Band minimum with Raman-type spin–orbit coupling, in a rectangular lattice with plane group p2gg

A spin-½ particle in the infinite plane has H = p² + 0.3 p₁σy + 0.05 σz + V, where p₁ and p₂ are the components of −i∇ along ∇x and across it (on the side of ∇y), and

V = −0.8 C₁ + 0.3 C₂
C₁ = cos x cos y
C₂ = sin 2x sin y

The coordinates are the phases bᵢ·r of the cell's reciprocal basis, so ∇² = ∂x² + 0.75∂y², with energies in units of ħ²b₁²/2m. Reciprocal vectors G = (h, j) have integer entries, and |G|² = h² + 0.75j². Bound its least energy E₁ over all Bloch vectors.

Bounds are rounded outwards (lower ones down, upper ones up), and squared distances are rounded up. Percentages come from the printed numbers.

Term by term V ≥ −(0.8×1 + 0.3×1) = −1.1, and subdividing the cell proves V ≥ v = −0.801. First bound E₀, the least energy of p² + V, whose eigenfunction is positive and so fully symmetric.

function | t = p² | mean square
f₁ = 1 | 0 | 1
f₂ = cos x cos y | 1.75 | 1/4
f₃ = cos 2y | 3 | 1/2
f₄ = cos 2x | 4 | 1/2
f₅ = sin x sin 2y | 4 | 1/4
f₆ = sin 2x sin y | 4.75 | 1/4
f₇ = cos 2x cos 2y | 7 | 1/4
f₈ = sin 3x sin 2y | 12 | 1/4

C₁f₁ = f₂
C₂f₁ = f₆
Vf₁ = −0.8 f₂ + 0.3 f₆
C₁f₂ = (1/4) f₁ + (1/4) f₃ + (1/4) f₄ + (1/4) f₇
C₂f₂ = (1/4) f₅ + (1/4) f₈
Vf₂ = −0.2 f₁ − 0.2 f₃ − 0.2 f₄ + 0.075 f₅ − 0.2 f₇ + 0.075 f₈

Orthogonal to f₁ and f₂, p² + V ≥ t + v ≥ 3 − 0.801 = 2.199. So E = −0.096 is a lower bound if the Schur complement of p² + V − E on f₁ and f₂ is nonnegative. Each other function lowers that by at most the product of its couplings over t + v − E, which leaves [[a, b], [b, c]], with
a = 0.096 − 0.0225/4.045 ≥ 0.0904
c = 0.4615 − 0.02/2.295 − (137/6400)/3.295 − 0.01/6.295 − (9/6400)/11.295 ≥ 0.4445
b = −0.2
As a > 0 and ac ≥ b², E₀ ≥ −0.096. From above, f₁ + u f₂ has energy (−0.4 u + 0.4375 u²)/(1 + 0.25 u²), and u = 0.44 gives E₀ ≤ −0.087. More functions give −0.09394 ≤ E₀ ≤ −0.09393.

Without V the least energy is min [p² − √(0.09 p² + 0.0025)] = −0.05, so E₁ ≥ −0.8510. Multiplying the minimizing spinor plane wave by that eigenfunction gives E₁ ≤ E₀ − 0.05 ≤ −0.1439. Completing squares, H = (p₁ + 0.15σy)² + p₂² − 0.0225 + 0.05σz + V. A gauge field, even a matrix one, can't bring the kinetic energy below that of the spinor's modulus, so this diamagnetic inequality gives E₁ ≥ E₀ − 0.0225 − 0.05 ≥ −0.1665. Or give a share s of p² to the spin terms and the rest to V, and add the two parts' least energies. These rows include the best of s = 0.1, 0.2, …, 0.9:

s | spin part ≥ | lattice part ≥ | E₁ ≥
0.1 | −0.2278 | −0.1039 | −0.3317
0.3 | −0.0834 | −0.1312 | −0.2146
0.5 | −0.0589 | −0.1767 | −0.2356

V's symmetries, with the spin turned to match and time reversed for each reflection, leave 1/4 of the zone, a quadrilateral with corners Γ = (0, 0), Y = (0, 1/2), X = (1/2, 0) and S = (1/2, 1/2). Keep 142 spinor waves, and use H ≥ p² − 0.3 |p| − 0.851 on the rest, with |p| ≥ |G| − max |k|, in a Schur complement at energy 0.5, to get a lower matrix. Cut the domain into cells, and let μ be the lower matrix's least eigenvalue at k, which is at most the lowest band there. For any point c, μ − |k − c|² is concave in k, so its least value at the corners bounds the whole cell. With rounded entries, eight triangles give E₁ ≥ −0.1527:

corners | μ there | c | squared distance to c | least difference
Γ, (0, 1/4), (1/4, 1/4) | −0.1464, −0.1043, −0.0827 | (0.05, 0.05) | 0.0044, 0.0325, 0.0700 | −0.1527
Γ, (1/8, 0), (1/8, 1/8) | −0.1464, −0.1427, −0.1321 | (0.05, 0.01) | 0.0026, 0.0057, 0.0156 | −0.1490
(0, 1/4), Y, (1/4, 1/4) | −0.1043, 0.0184, −0.0827 | (0.08, 0.25) | 0.0064, 0.0533, 0.0289 | −0.1116
(1/8, 0), (1/4, 0), (1/8, 1/8) | −0.1427, −0.1245, −0.1321 | (0.12, 0.01) | 0.0001, 0.0170, 0.0100 | −0.1428
(1/8, 1/8), (1/4, 0), (1/4, 1/4) | −0.1321, −0.1245, −0.0827 | (0.17, 0.08) | 0.0036, 0.0112, 0.0281 | −0.1357
(1/4, 0), X, (1/4, 1/4) | −0.1245, −0.0196, −0.0827 | (0.25, 0.01) | 0.0001, 0.0626, 0.0432 | −0.1259
(1/4, 1/4), Y, S | −0.0827, 0.0184, 0.0840 | (0.24, 0.26) | 0.0002, 0.1008, 0.1108 | −0.0829
(1/4, 1/4), X, S | −0.0827, −0.0196, 0.0840 | (0.3, 0.2) | 0.0044, 0.0700, 0.1075 | −0.0896

Ritz's value at Γ gives E₁ ≤ −0.146356. The slack is the distance to the best upper bound, as a share of E₀ − E₁ ≈ 0.0524. Now bisect the worst cell repeatedly, each half keeping its parent's bound if that is better. Here the corner values and distances aren't rounded.

method | E₁ ≥ | slack | time
diamagnetic | −0.1665 | 38% | –
sharing, s = 0.3 | −0.2146 | 130% | –
two triangles | −0.1710 | 47% | 53 ms
eight triangles | −0.1512 | 9.2% | 0.3 s
30 triangles | −0.146360 | 0.0076% | 1.2 s

So −0.146360 ≤ E₁ ≤ −0.146356. The spin terms gain between 1.04 and 1.05 times what they do without V. At other couplings:

spin–orbit terms times | E₀ − E₁ | without V | a near-best k
0.5 | [0.0505, 0.0506] | 0.0500 | (0, 0)
1 | [0.0524, 0.0525] | 0.0500 | (0, 0)
1.5 | [0.0646, 0.0647] | 0.0630 | (0.19, 0)